The dipole moment μ_z of triplet SeS from energy bounds alone

SeS has a bond of 2.05 Å, with z pointing from Se to S. Ĥ is the Coulomb Hamiltonian of 12 electrons (38 more are frozen) in 8 orbitals: 10σ² 11σ² 12σ² 5π⁴ 6π² of Hartree–Fock (ROHF) in cc-pVTZ, and the virtual combination closest to the STO-3G space. Its rounded integrals define a finite-basis problem, not the continuum one. Energies are in mEh, with totals counted from E(ROHF) = −2797.430 Eh. The spin-averaged Fock levels are 10σ −1027 (53% on S), 11σ −785 (53% on Se), 12σ −486, 5π −441 (54% on S), 6π −184 (55% on Se) and 13σ 258 (51% on S). Percentages are uncertified weights of orbitals on atoms and, below, of vectors in excitations i → a of the ROHF determinant (only the largest are listed).

ψ is the lowest of 96 ³A₂ states (in C₂v), and A is the dipole moment μ_z, Σqz over all charges q, about the centre of nuclear charge (in D). Operators are projected on these states. Enclose ⟨A⟩ in ψ from the concavity of the lowest energy of Ĥ + λA, using a sharp floor under the second level and these trial states, found anew at each λ in fixed orbitals: Ritz vectors in the Hartree–Fock determinant's Krylov spaces. Bounds are rounded outwards. Widths are taken from the printed bounds; other table entries, intermediate steps and diagnostics use unrounded values.

As exceptions, the worked example's bounds on ⟨A⟩, its δ, each λ* and ratios quoted in the text come from the printed numbers. The Ritz bound U is rounded up, and Temple's L down.

Shell by shell, ROHF gives 21.256 (frozen electrons) − 2×2.284 (10σ) − 2×1.252 (11σ) − 2×1.837 (12σ) − 4×2.335 (5π) − 2×1.020 (6π) ≈ −0.87. A's spectrum lies between A₋ = −24.6 and A₊ = 25.3. With ψ as a trial state, the lowest ³A₂ level of Ĥ + λ(A + 0.9) obeys E₀(λ) ≤ E₀(0) + λ(⟨A⟩ + 0.9). So ⟨A⟩ is enclosed by a Ritz bound U ≥ E₀(0) and Temple's L = E − σ²/(β − E) ≤ E₀(±λ), where E and σ are a trial state's mean energy and spread. β is the second level (at λ = 0, 98% 5π → 6π) rounded down, and is proved by an untimed Cholesky factorization after lifting the lowest state. λ is in mEh per D.

Krylov 6 (6 functions) has U = −46.813. At λ = 2, L = −46.7191 − 7.5952²/(59 + 46.7191) ≈ −47.265, so ⟨A⟩ ≥ −0.9 + (−47.265 + 46.813)/2 ≈ −1.2. At λ = −2, L = −47.9165 − 8.7544²/(55 + 47.9165) ≈ −48.662, so ⟨A⟩ ≤ −0.9 + (−46.813 + 48.662)/2 ≈ 0.1.
λ | E | σ | β | L | ⟨A⟩
−10 | −62.397 | 15.1 | 42 | −64.582 | ≤ 0.9
−5 | −51.458 | 11.0 | 51 | −52.648 | ≤ 0.3
−2 | −47.916 | 8.75 | 55 | −48.662 | ≤ 0.1
−1 | −47.239 | 8.29 | 56 | −47.905 | ≤ 0.2
−0.5 | −46.994 | 8.12 | 57 | −47.629 | ≤ 0.8
0 | −46.813 | 7.98 | 57 | −47.427 | –
0.5 | −46.695 | 7.86 | 58 | −47.286 | ≥ −1.9
1 | −46.640 | 7.76 | 58 | −47.216 | ≥ −1.4
2 | −46.719 | 7.60 | 59 | −47.265 | ≥ −1.2
5 | −48.462 | 7.68 | 60 | −49.007 | ≥ −1.4
10 | −56.332 | 10.8 | 59 | −57.335 | ≥ −2.0

Summed over excited states, the uncertified curvature −E₀″(0) is χ = 2×3.15²/176 (86% 5π → 6π) + 2×6.21²/553 (81% 12σ → 13σ) + … ≈ 0.255. If the uncertainty δ = U − L(0) = 0.614 and χ stayed constant, ±λ would give a width of 2δ/λ + χλ, which is least, 1.1, at λ* = √(1.228/0.255) ≈ 2.2. Of the actual 1.3, rounding aside, about 49% comes from the errors of L, 44% from curvature and the rest from the error of U. Upper bounds E cannot replace L: doing so at λ = ±0.05 would claim [−0.6068, −0.5942], and miss the true −0.5901.

For each trial space, trying round λ in a range set by λ*, the excitation gap and A's spread, and with the width in units of 0.277, the distance from ROHF's −0.867 to the uncertified true −0.590:
trial | dimension | ms each | δ | λ* | best λ tried | lower | upper | width
ROHF | 1 | <0.1 | 790 | 79 | 20, −10 | A₋ | A₊ | 180
Krylov 2 | 2 | 0.3 | 74 | 24 | 20, −10 | −10 | 12 | 79
Krylov 4 | 4 | 0.7 | 4.4 | 5.9 | ±5 | −2.2 | 1.5 | 13
Krylov 6 | 6 | 0.9 | 0.61 | 2.2 | ±2 | −1.2 | 0.1 | 4.7
Krylov 8 | 8 | 1 | 0.032 | 0.50 | ±0.5 | −0.71 | −0.45 | 0.94
Krylov 12 | 12 | 1 | 0.00037 | 0.054 | ±0.05 | −0.605 | −0.576 | 0.10

From Krylov 6 to Krylov 12, δ shrinks 1600-fold and the width 45-fold. The ROHF value, −0.8674, is first excluded by Krylov 8, and Krylov 12 proves that correlation in this space raises ⟨A⟩ by 0.262 to 0.292 D. ⟨A⟩ is negative, as Krylov 8 is the first to prove, so that the S end is the negative one. Of the uncertified shift, 0.277, changes of occupation (chiefly 11σ −0.003, 12σ −0.034, 5π −0.076, 6π +0.075 and 13σ +0.042) supply 0.105. The other 0.172 is off-diagonal, A_pq times the density matrix, with its largest terms from 5π–6π (4×4.76×0.0195 ≈ 0.37) and 12σ–13σ (2×4.46×(−0.0205) ≈ −0.18).

Varying Se–S, with new orbitals but λ kept near its best value above, Krylov 12 gives:
Se–S | ROHF value | β − U | δ | λ | lower | upper
1.80 Å | −0.53 | 166 | 2.8×10⁻⁵ | ±0.02 | −0.3836 | −0.3769
2.05 Å | −0.87 | 104 | 0.00037 | ±0.05 | −0.605 | −0.576
2.40 Å | −0.36 | 51 | 0.0078 | ±0.2 | −0.69 | −0.54
2.80 Å | −0.93 | 19 | 0.032 | ±0.2 | −0.86 | −0.45
3.30 Å | −1.01 | 3 | 4.2 | ±0.2 | −23 | 20